The lowest band of a two-dimensional electron in a reversing magnetic field

H = −∂²/∂x² + (−i∂/∂y − A(x))² acts in the continuum plane. The field B = A′ is −3 for x < 0 and 1 for x > 0, and A(0) = 0. Enclose E, the bottom of the spectrum.

Bounds are rounded outwards (lower ones down, upper ones up), and the least values of G and the parabolas' minima are rounded down. Gaps come from the printed numbers.

Here A = −3x and x in turn. For ψ = e^(iky)f(x), the potential for f is (A − k)², with lowest level E(k). The commutator of the two velocities gives H ≥ −B ≥ −1. Dropping the field altogether gives 0.

From above, take f = 21 + 8x − 4x² on −1.5 < x < 3.5, and 0 elsewhere.
x | ∫f² | ∫f′² | ∫Af² | ∫A²f²
−1.5 to 0 | 1359/5 | 312 | 13689/40 | 92583/140
0 to 3.5 | 20923/15 | 1064/3 | 213689/120 | 184877/60
The best k is ⟨A⟩ ≈ 1.27378, with energy 0.4000 + 2.2456 − 1.6225, so E ≤ 1.024.

At k = 1.1, for any continuous F, expanding ∫(f′ + Ff)² ≥ 0 bounds E(k) by the least of G = F′ − F² + (A − 1.1)².
x | F | G | least
below −0.5 | −0.07 + 2.1x | 3.3051 + 6.894x + 4.59x² | 0.716
−0.5 to −0.25 | −0.2 + 1.84x | 3.01 + 7.336x + 5.6144x² | 0.745
−0.25 to 0 | −0.4 + 1.04x | 2.09 + 7.432x + 7.9184x² | 0.726
0 to 0.25 | −0.4 + 0.16x | 1.21 − 2.072x + 0.9744x² | 0.752
0.25 to 0.5 | −0.47 + 0.44x | 1.4291 − 1.7864x + 0.8064x² | 0.737
0.5 to 0.75 | −0.55 + 0.6x | 1.5075 − 1.54x + 0.64x² | 0.712
0.75 to 1 | −0.64 + 0.72x | 1.5204 − 1.2784x + 0.4816x² | 0.723
1 to 1.25 | −0.72 + 0.8x | 1.4916 − 1.048x + 0.36x² | 0.744
1.25 to 1.5 | −0.72 + 0.8x | 1.4916 − 1.048x + 0.36x² | 0.728
1.5 to 1.75 | −0.72 + 0.8x | 1.4916 − 1.048x + 0.36x² | 0.729
1.75 to 2 | −0.65 + 0.76x | 1.5475 − 1.212x + 0.4224x² | 0.720
2 to 2.25 | −0.49 + 0.68x | 1.6499 − 1.5336x + 0.5376x² | 0.733
2.25 to 2.5 | −0.04 + 0.48x | 1.6884 − 2.1616x + 0.7696x² | 0.720
above 2.5 | −1.34 + x | 0.4144 + 0.48x | 1.614
So E(1.1) ≥ 0.712, against an uncertified estimate of 0.872.

Outside −4.5 ≤ k ≤ 4.5, |A − k| ≥ 4.5 at x = 0. Any zero of A − k then has 2.5 magnetic lengths of uniform field on each side. Cut out with Neumann ends, that oscillator starts above 0.98|B|, and the potential is higher everywhere else, so E(k) ≥ 0.98. In between, E(k) − k² is a minimum of functions linear in k, so it's concave and lies above its chords. Fine step potentials bound E(k) at each node:
k | E(k) ≥ | parabola below E back to the last node (rounded) | its minimum
−4.5 | 26.510 | – | –
0 | 1.564 | k² − 1.0436k + 1.5640 | 1.564 at 0
0.8 | 0.908 | k² − 1.6200k + 1.5640 | 0.908 at 0.8
1 | 0.874 | k² − 1.9700k + 1.8440 | 0.873 at 0.99
1.13 | 0.872 | k² − 2.1454k + 2.0194 | 0.868 at 1.07
1.3 | 0.886 | k² − 2.3476k + 2.2479 | 0.870 at 1.17
1.5 | 0.917 | k² − 2.6450k + 2.6345 | 0.885 at 1.32
1.8 | 0.962 | k² − 3.1500k + 3.3920 | 0.911 at 1.58
2.2 | 0.992 | k² − 3.9250k + 4.7870 | 0.935 at 1.96
2.7 | 0.999 | k² − 4.8860k + 6.9012 | 0.932 at 2.44
3.1 | 0.999 | k² − 5.8000k + 9.3690 | 0.959 at 2.90
3.6 | 0.999 | k² − 6.7000k + 12.1590 | 0.936 at 3.35
4 | 0.999 | k² − 7.6000k + 15.3990 | 0.959 at 3.80
4.5 | 0.999 | k² − 8.5000k + 18.9990 | 0.936 at 4.25
The weakest stretch, 1 to 1.13, gives E ≥ 0.868.

Finite elements at k = 1.083 give E ≤ 0.87176. Adding nodes where the bound is weakest, with each E(k) bounded to five places:
nodes | weakest k | lower | gap/max abs(B) | seconds
2 | 1.42 | −8.6 | 3.2 | 0.8
4 | 3.60 | 0.18 | 0.23 | 1
7 | 1.35 | 0.75 | 0.041 | 2
11 | 0.85 | 0.850 | 0.0073 | 3
16 | 1.09 | 0.87115 | 2.0e-4 | 5
19 | 1.08 | 0.87159 | 5.7e-5 | 6
With 19 nodes, the parabolas stay above the unrounded upper bound outside [1.05, 1.1], so any minimizing k lies there.

At k = 1.083, ⟨x⟩ ≈ 0.89, ⟨(A − k)²⟩ ≈ 0.436 and E″ ≈ 0.77, and the regions hold 0.1346 and 0.8654 of the state (uncertified). The band dips at least 0.128 below the bulk Landau level 1.